Temple's inequality by Wick ordering in two dimensions

A particle in two dimensions has H = −∇² + V with V = x⁴ + x³y/5 + y⁴/10 + x² + 4y² (ħ²/2m = 1). E₀ is its lowest energy. Enclose E₀ from the mean and variance of H in a Gaussian.

Bounds are rounded outwards (lower ones down, upper ones up), and energy variances are rounded up. Gaps and percentages come from the rounded numbers as printed.

The ground state is unchanged by every reversal of coordinates that keeps V; let E₁ be the next such level. With V₀ = 4x² + 4y²,
  V − V₀ = (x² + xy/10 − y²/10 − 3/2)² + (9/100)(xy/9 + y² − 5/3)² + (17/90)(xy + 15/17)² − 45/17
V₀'s first such excited state is the one that grows as x² times its Gaussian, at 2 + 2 + 4 + 4 = 12, so E₁ ≥ 12 − 45/17 > 93/10 = ρ. If E₁ ≥ ρ, then (H − E₀)(H − ρ) ≥ 0, so a state of mean energy η < ρ and variance σ² gives Temple's bounds η − σ²/(ρ − η) ≤ E₀ ≤ η.

If a Gaussian φ² gives x the variance α, the Wick powers :x²: = x² − α, :x³: = x³ − 3αx and :x⁴: = x⁴ − 6αx² + 3α² are orthogonal, with ⟨(:xⁿ:)²⟩ = n!αⁿ. Mixed powers are their products. In them, the constant term of Hφ/φ is η and the rest gives σ².

Take φ = e^(−x² − y²), with variances (1/4, 1/4). Then
  Hφ/φ = x⁴ + x³y/5 + y⁴/10 − 3x² + 4
    = :x⁴: + (1/5):x³y: + (1/10):y⁴: − (3/2):x²: + (3/20):xy: + (3/20):y²: + 553/160
  σ² = (3/32) + (1/5)²(3/128) + (1/10)²(3/32) + (3/2)²(1/8) + (3/20)²(1/16) + (3/20)²(1/8) ≤ 0.382
with 74% of that from :x²:. So η = 553/160 and E₀ ≥ 553/160 − 0.382/(93/10 − 553/160) > 3.390.

Take φ = e^(−5x²/6 − y²), with variances (3/10, 1/4). Then
  Hφ/φ = x⁴ + x³y/5 + y⁴/10 − 16x²/9 + 11/3
    = :x⁴: + (1/5):x³y: + (1/10):y⁴: + (1/45):x²: + (9/50):xy: + (3/20):y²: + 8213/2400
  σ² = (243/1250) + (1/5)²(81/2000) + (1/10)²(3/32) + (1/45)²(9/50) + (9/50)²(3/40) + (3/20)²(1/8) ≤ 0.203
with 96% of that from :x⁴:. So η = 8213/2400 and E₀ ≥ 8213/2400 − 0.203/(93/10 − 8213/2400) > 3.387.

So 3.390 ≤ E₀ ≤ 3.423, a gap of 0.97% of the zero-point energy. Numerically (uncertified) E₀ ≈ 3.4103. On the same scale the lower bounds 3.390 and 3.387 miss it by 0.60% and 0.68%, and the upper bounds 3.457 and 3.423 by 1.4% and 0.37%.